Band bottom of a tetragonal array of antidots with space group P4/nmm

A particle in the infinite continuum has H = −∇²/(4π²) + V. The cell is spanned by perpendicular vectors of lengths 1, 1 and 1.5. With centres in fractional coordinates, V = 3 in balls of radius 0.32 centred at (1/4, 1/4, 0.8) and (3/4, 3/4, 0.2); and V = 0 elsewhere. Bound its least energy E₀.

Bounds are rounded outwards (lower ones down, upper ones up), and each term in a sum's upper bound is rounded up. Percentage widths come from the printed numbers.

The balls fill f = 2×(4π/3)×0.32³/1.5 ≈ 0.18301 of the cell. So ⟨V⟩ ≈ 0.54903, its variance is σ² ≈ 1.3457, and 0 ≤ E₀ ≤ 0.550. Wave vectors are listed in the reciprocal basis, so exp(2πi G·r) is periodic for integers G = (h, j, l), and |G|² = h² + j² + (4/9)l². The ground state is periodic, and every wave but the constant has kinetic energy t = |G|² ≥ 4/9. Temple's bound fails, since 4/9 doesn't exceed ⟨V⟩. Capping all those t at 4/9 lowers H to 4/9 + V minus 4/9 times the projector on the constant. So E is a lower bound if 4/9 + V − E is positive, with harmonic mean at least 4/9. At E = 0.072 that mean is 1/(0.18301/(4/9 + 2.928) + 0.81699/(4/9 − 0.072)) ≈ 0.4449.

The Fourier coefficients are V(G) = V f F S, where F = 3(sin x − x cos x)/x³ at x = 2π|G| × radius, and S is the mean of exp(−2πi G·r) over the centres. Let w sum |V(G)|² over a set of equivalent G, so that by Parseval the w total σ². Among the first shells, it vanishes for (1, 0, 0). Off the constant, H ≥ t, so by the Schur complement any E below 4/9 with Σ w/(t − E) ≤ ⟨V⟩ − E is a lower bound. Try E = −0.142, with F and w calculated from unrounded values:

G | count | t | x | F | S | w | w/(t + 0.142) ≤
(0, 0, 1) | 2 | 4/9 | 1.34 | 0.831 | 0.309 | 0.0398 | 0.0679
(1, 0, 1) | 8 | 13/9 | 2.42 | 0.526 | 0.951 | 0.6024 | 0.3798
(0, 0, 2) | 2 | 16/9 | 2.68 | 0.443 | −0.809 | 0.07748 | 0.0404
(1, 1, 0) | 4 | 2 | 2.84 | 0.393 | −1 | 0.1862 | 0.0870
(1, 1, 1) | 8 | 22/9 | 3.14 | 0.303 | −0.309 | 0.0212 | 0.0082
(1, 0, 2) | 8 | 25/9 | 3.35 | 0.245 | 0.588 | 0.0499 | 0.0171
(1, 1, 2) | 8 | 34/9 | 3.91 | 0.107 | 0.809 | 0.0180 | 0.0046

The remaining 0.3507, or 26% of σ², has t ≥ 4 and adds at most 0.0847. The total, 0.6897, is under ⟨V⟩ − E ≥ 0.6910, so E₀ ≥ −0.142, which is worse than 0.072, and even than min V.

Now keep all waves below t = Λ, and write [g] for a function's matrix in them. Schur's bound subtracts ([V²] − [V]²)/(Λ − E) from [V]. Capping the kinetic energy at Λ replaces [V] by [1/(Λ + V − E)]⁻¹ − Λ + E, since a positive g is at least [1/g]⁻¹. Either way, E is a lower bound if t plus that matrix has no eigenvalue below E.

waves | Λ | Ritz (upper) | Schur | capped | width/(⟨V⟩ − E₀) | time
1 | 4/9 | 0.55 | −0.67 | 0.07 | 151% | 5 ms
17 | 2 | 0.254 | 0.121 | 0.193 | 19% | 5 ms
45 | 4 | 0.241 | 0.191 | 0.211 | 9.4% | 8 ms
145 | 76/9 | 0.235 | 0.220 | 0.223 | 3.8% | 33 ms
375 | 16 | 0.2321 | 0.2266 | 0.2272 | 1.5% | 0.2 s
1009 | 265/9 | 0.2309 | 0.2288 | 0.2289 | 0.63% | 3.0 s

So 0.2289 ≤ E₀ ≤ 0.2309. The table's percentages take ⟨V⟩ − E₀ as 0.31813. From 145 waves on, the width falls about as Λ^−1.4. The Ritz state has kinetic energy 0.13, and 3.2% of its weight in the balls, which fill 18%.

Second-order perturbation theory has Σw/t ≈ 0.0896 + 0.4170 + 0.0436 + 0.0931 + 0.0087 + 0.0180 + 0.0048, plus at most 0.0877. Its energy, in [−0.214, −0.125], is provably too low.

At other strengths:

V scaled by | ⟨V⟩ | capped, one wave | E₀ from 375 waves
−1 | −0.549 | −2.648 | [−1.640, −1.624]
0.25 | 0.137 | 0.053 | [0.1025, 0.1032]
1 | 0.549 | 0.072 | [0.2272, 0.2321]
4 | 2.196 | 0.078 | [0.332, 0.356]